Delsarte–Yudin and Cohn–Woo three-point bounds for 82 particles on the sphere S¹¹ with the softened repulsion 1/(r² + 0.5)

N = 82 classical particles lie on the unit sphere in ℝ¹², and r is the chord between two. The energy E sums 1/(r² + 0.5) over all 3321 pairs, and E₀ is its minimum.

Bounds are rounded outwards (lower ones down, upper ones up). The percentages that pairs and triples leave or close come from the printed bounds.

With t = x·y = 1 − r²/2, a pair has f(t) = 1/(2.5 − 2t). The zonal polynomials of S¹¹ are P₁ = t, P₂ = (12t² − 1)/11, P₃ = (14t³ − 3t)/11, P₄ = (224t⁴ − 84t² + 3)/143, … By the addition theorem, each structure factor S_k = 1 + (1/41) Σ_pairs P_k(t) is a sum of squares. For h = Σ c_k P_k,
E = 3362 c₀ − 41 h(1) + Σ_pairs (f − h) + 41 Σ_(k≥1) c_k S_k,
so E₀ ≥ 3362 c₀ − 41 h(1) if h ≤ f and c₁, c₂, … ≥ 0.

Where should h touch f? The uniform moments are ⟨t^j⟩ = 0, 1/12, 0, 1/56, … If S₁ to S_m vanished, a particle's 81 partners would have Σ t^j = 82⟨t^j⟩ − 1 = −1, 35/6, −1, 13/28, … up to j = m. Rule m, the Gauss or Radau quadrature for these sums, puts w partners at each root t of a polynomial. As f's derivatives are nonnegative, its Hermite interpolant there is an h ≤ f. Each has c_k ≥ 0, and proves E₀ ≥ 41 Σ w f. The last column is the rule's own 1 + Σ w P_(m+1)(t), which no real configuration can make negative. All entries are calculated from the unrounded t and w.
m | polynomial | t (w) | f(t) | lower bound | S_(m+1)
1 | 81t + 1 | −0.012 (81) | 0.3961 | 1315.4 | −6.4
2 | (t + 1)(480t − 29) | −1 (5.56), 0.060 (75.44) | 0.2222, 0.4203 | 1350.7 | −5.8
3 | 414t² + 66t − 29 | −0.356 (30.63), 0.197 (50.37) | 0.3113, 0.4747 | 1371.286 | 0.16
At m = 4 the rule needs w = −0.18 at t = −1. Rule 3 has S₅ = 1.7, S₆ = 1.4, S₇ = 0.65, S₈ = 0.85, S₉ = 1.1, and nothing negative up to k = 16, so by duality those degrees add nothing.

For an explicit h of degree 3, round the nodes to −0.4, −0.4, 0.2, 0.2 (doubled where h is tangent). Calculated unrounded and shown to 6 decimals, f's divided differences are
order 0: 0.30303, 0.30303, 0.47619, 0.47619
order 1: 0.183655, 0.2886, 0.453515
order 2: 0.174909, 0.274857
order 3: 0.16658
h = 0.30303 + 0.183655(t + 0.4) + 0.174909(t + 0.4)² + 0.16658(t + 0.4)²(t − 0.2)
= 0.399147 + 0.323582t + 0.274857t² + 0.16658t³
= 0.422052 + 0.359278 P₁ + 0.251953 P₂ + 0.130884 P₃.
Here f − h = (t + 0.4)²(t − 0.2)² f⁽⁴⁾(ξ)/24 ≥ 0, h(1) = 1.164167 and E₀ ≥ 1371.2.

Could real particles follow rule 3? Call its shells A, B. The polynomials ℓ_a = Σ ℓ_ak P_k that are 1 on shell a and 0 on the others are 0.3558 − 1.8089 P₁, 0.6442 + 1.8089 P₁. Sums of their products would be uniform averages, so a pair in shell c, at t, would carry 82 Σ ℓ_ak ℓ_bk P_k(t)/n_k − ℓ_a(1)δ_bc − ℓ_b(1)δ_ac triangles with the other sides a and b, where n_k = 1, 12 counts harmonics. The table uses the unrounded t and ℓ.
ab on c | Gram determinant | count
AA on A | 0.529 | 5.325
AB on A | 0.758 | 24.305
BB on A | 0.768 | 26.066
AA on B | 0.758 | 14.779
AB on B | 0.768 | 15.85
BB on B | 0.899 | 33.52
The counts aren't all integers. About one particle, each of its B partners would see others at azimuthal cosines −0.411 (×15.85), 0.164 (×33.52), so (from the unrounded values) their structure factors on S¹⁰ would start 0, 0, 0.07, 0.68, 1.68, 1.14.

For three distinct particles x, y, z let u = x·y, v = x·z, p = y·z − uv and q = (1 − u²)(1 − v²). The zonal polynomials of the azimuths about x become Q₀ = 1, Q₁ = p, Q₂ = (11p² − q)/10, Q₃ = (13p³ − 3pq)/10, Q₄ = (65p⁴ − 26p²q + q²)/40, Q₅ = (17p⁵ − 10p³q + pq²)/8, … Averaged over triples, M_k[i, j] = 80⟨u^i v^j Q_k⟩ + ⟨u^(i+j) (1 − u²)^k⟩ is positive semidefinite, by the same addition theorem, and the Gram determinant requires q ≥ p². A semidefinite program adds this up to total degree D, and interval arithmetic verifies its bound.
D | moments | nearest shells t (w) with w > 0.06, uncertified | lower bound | seconds
6 | 22 | −0.36 (30.6), 0.2 (50.4) | no gain | 0.07
8 | 40 | −0.36 (30.6), 0.2 (50.4) | no gain | 0.3
10 | 66 | −0.36 (30.6), 0.2 (50.4) | no gain | 0.6
12 | 101 | −0.36 (30.6), 0.2 (50.4) | no gain | 1.1

The best of 581 numerical descents has, numerically, 82 inequivalent sites, with t from −0.549 to 0.390. Its verified energy gives 1371.286 ≤ E₀ ≤ 1372.280. Random positions average 1411.60, so the correlation energy (the amount that the upper bound saves) is 39.32. Pairs alone leave 2.5% of the correlation energy. Triples close 0% of that at D = 6, 0% at D = 8, 0% at D = 10 and 0% at D = 12, leaving 2.5%.